Is there a gap in a qutrit chain with the moves 01 ↔ 20 ↔ 21, 10 ↔ 22 and 11 ↔ 12?

Each site of an infinite chain has the states |0⟩, |1⟩, |2⟩, and H = Σhᵢ, where hᵢ acts on 2 consecutive sites as P₁ + P₂ + P₃ + P₄, with orthogonal projectors on
P₁: |01⟩ − 2|20⟩ − |21⟩
P₂: |10⟩ − 3|22⟩
P₃: 3|11⟩ − |12⟩
P₄: |02⟩
Bound Δ, the infimum of the positive spectrum over all finite defects and domain walls between zero-energy states.

All bounds are rounded outwards (lower ones down, upper ones up). The percentage width comes from the printed bounds, as does the percentage after “at least”, which is rounded down.

Up to period 3, the repeating pattern on which no term acts is 0.

Upper bounds. H maps a finite defect in such patterns only to other shapes and positions of it, and any positive level among these is at least Δ (z is the Bloch phase per step, tried at ±1). A search of hundreds of defects for low levels gave this example:
- …000 20022 000… reaches more than 1000 shapes. Keeping 3, 10, 40, 200, 1000 of them, always adding the narrowest neighbour (widths up to 5, 5, 5, 6, 7), and minimizing ⟨H²⟩/⟨H⟩, which ignores zero modes, gives Δ ≤ 1.25, 0.161, 0.1455, 0.1450, 0.1450, the last at z = −1.

On 3 sites, h₁+h₂ splits the strings on which it acts into connected classes:
001 020 021: [[1,−2,−1], [−2,10,2], [−1,2,7]]/6, characteristic polynomial (x − 1)(6x² − 12x + 1), eigenvalues (6 − √30)/6, 1, (6 + √30)/6
002: 1
010 022 102 200 210 222: [[8,−9,0,−10,−5,0], [−9,57,0,0,0,0], [0,0,33,0,0,−9], [−10,0,0,20,10,0], [−5,0,0,10,8,−9], [0,0,−9,0,−9,54]]/30, characteristic polynomial 6000x⁶ − 36000x⁵ + 78940x⁴ − 75760x³ + 28745x² − 1970x + 36, eigenvalues 0.0320, 0.0489, 0.958, 1.04, …
the 16 strings connected to 011: eigenvalues 0 (×2), 0.0339, 0.0405, 0.160, 0.515, …

Lower bounds. Let εₘ be the least nonzero level of m consecutive terms with open ends. Terms more than 1 apart commute, so their products are ≥ 0, and ‖h‖ ≤ 1. Squaring the block and adding its translates, as Knabe did, then gives Δ ≥ (mεₘ − 1)/(m − 1), which no length below makes positive. More flexibly, a semidefinite program makes Σᵢⱼhᵢhⱼ/(m − |i − j|) − γΣhᵢ/m + Y⊗1 − 1⊗Y ≥ 0 on the block, where Y acts on the excited states of m − 1 terms, within each class of strings that they connect. Over all translates Y cancels and only distant products are missing, so H² ≥ γH and Δ ≥ γ.
m | largest matrix | εₘ ≥ | in the class of | unknowns in Y | γ | seconds
2 | 16 | 0.0319 | 010 | 4 | fails (≈ −0.93) | 0.03
3 | 76 | 0.0233 | 0010 | 133 | 0.00169 | 0.1
4 | 238 | 0.0252 | 00010 | 2933 | 0.1396 | 6

What mattered at m = 3. Each version of that inequality is limited by a worst block state (uncertified), whose products at distance 0, 1, … add up to about the best γ, in units of its energy. With Y = 0 it has 17, 50, 33% of its energy on successive terms, whereas Y forces equal shares.
version | % of its energy in the leading parts of h | products by distance | γ
Y = 0 | P₂: 49, P₄: 28, P₁: 21, P₃: 2 | 1.000, −1.465, 0.009 | none
no products beyond distance 1 | P₁: 30, P₄: 27, P₂: 24, P₃: 19 | 1.000, −1.444 | none
full | P₂: 46, P₄: 23, P₁: 17, P₃: 14 | 1.0000, −1.1196, 0.1213 | 0.00169

So 0.1396 ≤ Δ ≤ 0.1450, a width of 3.7% of the upper bound. The level ε₄ ≤ 0.0253, with 30, 43, 23, 4% of its energy on successive terms, lies at least 81% below Δ: the ends put it inside the bulk gap.